Weighted clusters for the spin-1/2 Heisenberg model on a five-coordinated tetragonal net, J = (1, 0.6, 0.4)

Spins 1/2 sit on an infinite five-coordinated tetragonal net. Its 3D cell has four sites (A1 to A4), and A2(1,1,1) is A2 shifted by (1,1,1) cells. Each cell's ten bonds form three symmetry classes:
class 1, J₁ = 1: A1–A2, A1–A3, A2–A4, A3–A4 (making squares)
class 2, J₂ = 0.6: A1–A2(1,1,1), A1–A3(0,0,1), A2–A4(−1,0,0), A3–A4(0,1,0) (making squares)
class 3, J₃ = 0.4: A1–A4, A2–A3 (making dimers)
H = Σ J Sᵢ·Sⱼ counts each bond once, with ħ = 1. Bound the ground-state energy per site, e.

Bounds are rounded outwards (lower ones down, upper ones up). Gaps and percentages come from the printed numbers.

Let c₁, c₂, c₃ be the means of ⟨S·S⟩ over each class. Then e = c₁ + 0.6 c₂ + 0.2 c₃. Adding angular momenta shows 2c₁ + 2c₂ ≥ −3/2 on a four-arm star (A1, A2, A3, A3(0,0,1), A2(1,1,1)) and 2c₁ + c₃ ≥ −3/4 on a triangle (A1, A3, A4). Multiplying by 0.3 and 0.2 and summing gives e ≥ −0.6000.

Any state bounds e from above. These repeat a unit along the given cell vectors, perhaps with commuting or disjoint gates on top, so that interval arithmetic can evaluate them on the infinite lattice.
optimized unit | repeated by | e ≤
four unentangled spins | (1,0,0) (0,1,0) (0,0,1) | −0.35 + 10⁻⁶
four spins with 10 commuting gates exp(−iθSᶻSᶻ), one a bond, in local axes | (1,0,0) (0,1,0) (0,0,1) | −0.4759
one 16-site cluster | (2,1,1) (1,2,0) (0,1,1) | −0.4750
one 16-site cluster joined by four 4-site gates | (1,2,1) (1,1,2) (1,0,−1) | −0.4950

For Anderson's cluster bound, spread one cell's total couplings, 4 for c₁, 2.4 for c₂ and 0.8 for c₃, over the matching terms in a cluster, to make an operator W. Averaged over its symmetry copies, ⟨W⟩ = 4e in the ground state, so e ≥ λ/4 for its lowest eigenvalue λ. The weights can be tuned, and other terms added with weights that cancel over equivalent places, since neither changes that average. These are six of 50 clusters tried with tuned weights, each the best trade-off of bound and simplicity in its size range, except IV, picked as a weaker contrast:
I, A1 with its five neighbours and one further site: A1, A4, A3(0,0,1), A2(1,1,1), A4(0,1,1), A2, A3
II, a class-3 bond with its six neighbours: A1, A4, A2, A3, A2(1,0,0), A3(0,−1,0), A3(0,0,1), A2(1,1,1)
III, a class-3 bond with its six neighbours and two further sites: A1, A4, A2, A3, A2(1,0,0), A3(0,−1,0), A3(0,0,1), A2(1,1,1), A1(0,−1,−1), A4(0,1,1)
IV, a class-2 square with eight of its twelve neighbours: A1, A3(0,0,1), A4(0,1,1), A2(1,1,1), A2, A3, A1(0,0,1), A4(0,0,1), A2(0,1,1), A3(0,1,1), A1(1,1,1), A4(1,1,1)
V, A1 with its five neighbours and seven further sites: A1, A4, A3(0,0,1), A2(1,1,1), A4(0,1,1), A2, A3, A4(0,0,1), A4(1,1,1), A2(0,0,1), A3(1,1,1), A1(0,0,1), A1(1,1,1)
VI, a class-2 square with its twelve neighbours: A1, A3(0,0,1), A4(0,1,1), A2(1,1,1), A4, A2(0,0,1), A1(0,1,1), A3(1,1,1), A2, A3, A1(0,0,1), A4(0,0,1), A2(0,1,1), A3(0,1,1), A1(1,1,1), A4(1,1,1)

The table has certified lower bounds on e, with the number of free weights in brackets. The gap is from a row's best bound to the best trial state's energy, relative to that energy's magnitude, 0.4950.
cluster | sites | bonds by class | equal weights | tuned weights | added pair terms | added four-site terms | gap | seconds
I | 7 | 4+4+2 | −0.6385 | −0.5608 (3) | −0.5554 (4) | none free | 12% | <0.1
II | 8 | 4+4+2 | −0.5530 | −0.5461 (1) | none free | none free | 10% | 0.2
III | 10 | 4+8+2 | −0.6223 | −0.5461 (2) | −0.5406 (3) | none free | 9.2% | 0.3
IV | 12 | 8+4+4 | −0.5478 | none free | none free | none free | 11% | 0.1
V | 13 | 12+4+6 | −0.5951 | −0.5385 (9) | −0.5328 (24) | not run | 7.6% | 2
VI | 16 | 16+4+8 | −0.5885 | −0.5319 (2) | none free | not run | 7.5% | 13
On VI, tuned weights close 61% of the gap from −0.5885 and added pair terms none. The 10 sites of III beat the 12 of IV by 0.0072.

Number the sites of VI from 1 to 16. Each row's terms share its weight evenly.
for | terms | equal weight | mean in a ground state of that W | tuned weight
c₁ | 1–9, 1–10, 2–11, 2–12, 3–13, 3–14, 4–15, 4–16 | 2 | −0.277 | 3.7
c₁ | 5–9, 5–10, 6–11, 6–12, 7–13, 7–14, 8–15, 8–16 | 2 | −0.498 | 0.3
c₂ | 1–2, 1–4, 2–3, 3–4 | 2.4 | −0.403 | 2.4
c₃ | 1–5, 2–6, 3–7, 4–8 | 0.4 | 0.157 | −0.4
c₃ | 9–10, 11–12, 13–14, 15–16 | 0.4 | 0.250 | 1.2
Equal weights let c₁ be −0.498 on 5–9 but −0.277 on the equivalent 1–9. Tuning gives these two terms the weights 0.038 and 0.46, and both means become −0.412 in a mixture of the tuned W's lowest states. For total Sᶻ = 0, 1, 2, 3, 4, W's lowest levels are −2.1276, −2.1161, −2.1070, −1.9557, −1.8511, and no other sector goes below the least of them. With these rounded weights, interval Cholesky factorization proves W ≥ −2.1277, so e ≥ −0.5320. The table's −0.5319 comes from a separate certificate, with the weights tuned to seven decimals.

The best lower bound is the table's entry for VI with tuned weights, whose certificate isn't printed. So −0.5319 ≤ e ≤ −0.4950, which is 0.1450 to 0.1819 below the unentangled state's −0.35. Diagonalizing 20 sites with periods (2,2,1) (1,0,1) (0,1,2) gives an uncertified −0.5221.
uncertified mean | optimum of cluster VI | best trial state | difference × coefficient in e
c₁ | −0.4120 | −0.3975 | 0.0145
c₂ | −0.2761 | −0.2391 | 0.0222
c₃ | 0.2291 | 0.2296 | 0.0001
The last column adds up to 0.0368, which differs from cluster VI's gap of 0.0369 owing to rounding.

Retuning cluster V, without added terms, at other values of J₃ gives these bounds, beside its uncertified means:
J₃ | e ≥ | c₁ | c₂ | c₃
−0.2 | −0.6100 | −0.42 | −0.27 | 0.24
0 | −0.5859 | −0.42 | −0.28 | 0.24
0.2 | −0.5619 | −0.42 | −0.28 | 0.24
0.6 | −0.5157 | −0.41 | −0.30 | 0.22
0.8 | −0.4953 | −0.37 | −0.32 | 0.17
1.2 | −0.5294 | −0.04 | −0.30 | −0.51
Used as a trial state at another J₃, the original ground state has energy e + (0.5 c₃)(J₃ − 0.4), which can't be below that row's bound. Since e ≤ −0.4950, J₃ = 0.8 gives c₃ ≥ (−0.4953 + 0.4950)/0.2 ≥ −0.002.